Lehmann's and Ritz's bounds from two functions for a cosine potential between two walls

(a) A particle on 0 < θ < π, with ψ = 0 at both ends, has H = −d²/dθ² + V with V = −cos θ − (1/4) cos 3θ (ħ²/2m = 1). E₀ < E₁ < … are its levels. Enclose E₀ and E₁ with 2 × 2 matrices.
(b) As in (a), with V = −cos θ − (1/2) cos 3θ.

Bounds, including those on roots, are rounded outwards (lower ones down, upper ones up). Percentage gaps come from the rounded numbers as printed.

(a) Writing ψ = f(θ) sin θ turns H into −∇² + V on f, where ∇²f = f″ + 2f′ cot θ, with weight sin²θ, and V gains the constant 1. With c = cos θ ∈ [−1, 1] and the constant 1 included, V = −c³ − c/4 + 1.

Without V, level n is n(n + 2). Since
  V + 1/4 = −c³ − c/4 + 5/4 = (1 − c)[(c + 1/2)² + 1] ≥ 0
min–max gives E₂ ≥ 8 − 1/4 = 31/4.

Put K = H − 31/4, and take χ₁ = 1 and χ₂ = c. Then Kχ₁ = −c³ − c/4 − 27/4 and Kχ₂ = −c⁴ − c²/4 − 15c/4. Averaging over the normalized measure, ⟨cⁿ⁺²⟩/⟨cⁿ⟩ = (n + 1)/(n + 4) and odd moments vanish, so ⟨c²⟩ = 1/4, ⟨c⁴⟩ = 1/8, ⟨c⁶⟩ = 5/64 and ⟨c⁸⟩ = 7/128. Then
  A₁₁ = (χ₁, Kχ₁) = ⟨−c³ − c/4 − 27/4⟩ = −27/4
  A₁₂ = (χ₁, Kχ₂) = ⟨−c⁴ − c²/4 − 15c/4⟩ = −1/8 − 1/16 = −3/16
  A₂₂ = (χ₂, Kχ₂) = ⟨−c⁵ − c³/4 − 15c²/4⟩ = −15/16
  B₁₁ = (Kχ₁, Kχ₁) = ⟨c⁶ + c⁴/2 + 27c³/2 + c²/16 + 27c/8 + 729/16⟩ = 5/64 + 1/16 + 1/64 + 729/16 = 1463/32
  B₁₂ = (Kχ₁, Kχ₂) = ⟨c⁷ + c⁵/2 + 21c⁴/2 + c³/16 + 21c²/8 + 405c/16⟩ = 21/16 + 21/32 = 63/32
  B₂₂ = (Kχ₂, Kχ₂) = ⟨c⁸ + c⁶/2 + 15c⁵/2 + c⁴/16 + 15c³/8 + 225c²/16⟩ = 7/128 + 5/128 + 1/128 + 225/64 = 463/128
and the overlaps are S = [[1, 0], [0, 1/4]]. A is negative definite, with determinant 1611/256.

Write E = 31/4 − s. Ritz's det(A + sS) = 0 is 64s² − 672s + 1611 = 0, with roots of at least 6.79616 and 3.70383. Lehmann's det(B + sA) = 0 is 25776s² − 272544s + 661493 = 0, with roots of at most 6.79903 and 3.77454. The latter is Ritz's method for 1/K on the vectors Kχ, and gives lower bounds on E₀ and E₁, since K has no third negative level.

So 0.95097 ≤ E₀ ≤ 0.95384 and 3.97546 ≤ E₁ ≤ 4.04617, gaps of 0.094% and 2.3% of the numerical spacing. The uncertified numerical values are 0.952262 and 3.996107.

(b) With c = cos θ ∈ [−1, 1] and the constant 1 included, V = −2c³ + c/2 + 1.

Without V, level n is n(n + 2). Since
  V + 1/2 = −2c³ + c/2 + 3/2 = (1 − c)[2(c + 1/2)² + 1] ≥ 0
min–max gives E₂ ≥ 8 − 1/2 = 15/2.

Put K = H − 15/2, and take χ₁ = 1 and χ₂ = c. Then Kχ₁ = −2c³ + c/2 − 13/2 and Kχ₂ = −2c⁴ + c²/2 − 7c/2. Averaging over the normalized measure, ⟨cⁿ⁺²⟩/⟨cⁿ⟩ = (n + 1)/(n + 4) and odd moments vanish, so ⟨c²⟩ = 1/4, ⟨c⁴⟩ = 1/8, ⟨c⁶⟩ = 5/64 and ⟨c⁸⟩ = 7/128. Then
  A₁₁ = (χ₁, Kχ₁) = ⟨−2c³ + c/2 − 13/2⟩ = −13/2
  A₁₂ = (χ₁, Kχ₂) = ⟨−2c⁴ + c²/2 − 7c/2⟩ = −1/4 + 1/8 = −1/8
  A₂₂ = (χ₂, Kχ₂) = ⟨−2c⁵ + c³/2 − 7c²/2⟩ = −7/8
  B₁₁ = (Kχ₁, Kχ₁) = ⟨4c⁶ − 2c⁴ + 26c³ + c²/4 − 13c/2 + 169/4⟩ = 5/16 − 1/4 + 1/16 + 169/4 = 339/8
  B₁₂ = (Kχ₁, Kχ₂) = ⟨4c⁷ − 2c⁵ + 20c⁴ + c³/4 − 5c² + 91c/4⟩ = 5/2 − 5/4 = 5/4
  B₂₂ = (Kχ₂, Kχ₂) = ⟨4c⁸ − 2c⁶ + 14c⁵ + c⁴/4 − 7c³/2 + 49c²/4⟩ = 7/32 − 5/32 + 1/32 + 49/16 = 101/32
and the overlaps are S = [[1, 0], [0, 1/4]]. A is negative definite, with determinant 363/64.

Write E = 15/2 − s. Ritz's det(A + sS) = 0 is 16s² − 160s + 363 = 0, with roots of at least 6.5206 and 3.4793. Lehmann's det(B + sA) = 0 is 1452s² − 14664s + 33839 = 0, with roots of at most 6.5306 and 3.5687.

So 0.9694 ≤ E₀ ≤ 0.9794 and 3.9313 ≤ E₁ ≤ 4.0207, gaps of 0.33% and 3.0% of the numerical spacing. The uncertified numerical values are 0.97483 and 3.96827.